An interlayer exciton in a magnetic field

The carriers' planes are d = 0.5 apart, so v = 1/√(r² + 0.25). In excitonic units the relative motion in the continuum plane has H = −½∇² + V, with V = −v + 0.0078125r² for equal masses and zero pseudomomentum in a field B = 0.25. Enclose E, the third level with angular momentum m = 0.

Bounds are rounded outwards (lower ones down, upper ones up), and coefficients so as to lower each tangent and raise the parabola. Gaps and percentages come from the printed numbers.

Near 0, v ≈ 2 − 4r², and far out v ≈ 1/r − 0.125/r³. Since V ≥ −1/r, the Coulomb level with two nodes, n = 5/2, gives E ≥ −1²/(2·2.5²) = −2/25. V is convex in 1/r, so it lies above its tangent at r = 3.7, 0.316 − 1.765/r. Hence E ≥ 0.316 − 1.765²/(2·2.5²) ≥ 0.0667. V is concave in r², so it lies below the parabola −0.2485 + 0.01011r² that touches at r = 6. Its frequency is ω = √0.02022, so E ≤ −0.2485 + 5ω ≤ 0.4625.

Some values, each from the unrounded v:
r | r·v | V | tangent | parabola
0.2 | 0.371 | −1.86 | −8.51 | −0.248
0.5 | 0.707 | −1.41 | −3.21 | −0.246
1 | 0.894 | −0.887 | −1.45 | −0.238
3 | 0.986 | −0.258 | −0.272 | −0.158
4 | 0.992 | −0.123 | −0.125 | −0.0867
5 | 0.995 | −0.00369 | −0.0370 | 0.00425
8 | 0.998 | 0.375 | 0.0954 | 0.399
10 | 0.999 | 0.681 | 0.140 | 0.763
30 | 1.00 | 7.00 | 0.257 | 8.85

Temple's E ≥ ⟨H⟩ − variance/(ρ − ⟨H⟩) needs a floor ρ under all but three levels of m = 0. The tangent at r = 4.7, with n = 7/2, gives 0.5153 − 2.606²/(2·3.5²) ≥ 0.2381, which is below E. Counting nodes in a staircase below V gives ρ = 0.602.

Lehmann's and Ritz's bounds from (1 + αr)exp(−αr), with a geometric sequence of α chosen afresh in each row. The moments (uncertified) are Ritz's, and the variance is that of the mixture with the highest Temple bound. Gaps are relative to the last ⟨v⟩.
functions | first α | ratio | ⟨r⟩ | ⟨v⟩ | variance | lower | upper | gap/⟨v⟩ | seconds, given the α
3 | 0.63 | 1.2 | 6.25 | 0.272 | 0.047 | 0.16 | 0.40 | 0.83 | 0.06
4 | 0.7 | 1.3 | 5.57 | 0.289 | 0.017 | 0.286 | 0.353 | 0.23 | 0.06
5 | 0.6 | 1.2 | 5.24 | 0.298 | 0.0074 | 0.311 | 0.336 | 0.087 | 0.08
7 | 0.7 | 1.2 | 5.26 | 0.288 | 0.0013 | 0.3259 | 0.3297 | 0.013 | 0.1
10 | 0.6 | 1.2 | 5.22 | 0.289 | 3.7e-4 | 0.32797 | 0.32855 | 0.0020 | 0.1
14 | 0.7 | 1.2 | 5.21 | 0.289 | 4.5e-5 | 0.328312 | 0.328409 | 3.4e-4 | 0.2
19 | 0.3 | 1.2 | 5.21 | 0.289 | 2.3e-6 | 0.3283929 | 0.3283997 | 2.4e-5 | 0.3

So 0.3283929 ≤ E ≤ 0.3283997. Half of the variance comes from r < 6.4 with three functions, and from r < 10 with 19. Relative to ⟨v⟩, the earlier lower bounds fall short of the best upper one by 141% (Coulomb) and 91% (tangent).

Varying B:
B | tangent | parabola | lower | upper
0.0875 | −0.0503 | 0.1199 | 0.03027 | 0.03029
0.175 | 0.008 | 0.3003 | 0.18270 | 0.18273
0.25 | 0.0667 | 0.4625 | 0.32839 | 0.32840
0.35 | 0.1531 | 0.6839 | 0.53383 | 0.53393
0.7 | 0.481 | 1.483 | 1.30102 | 1.30144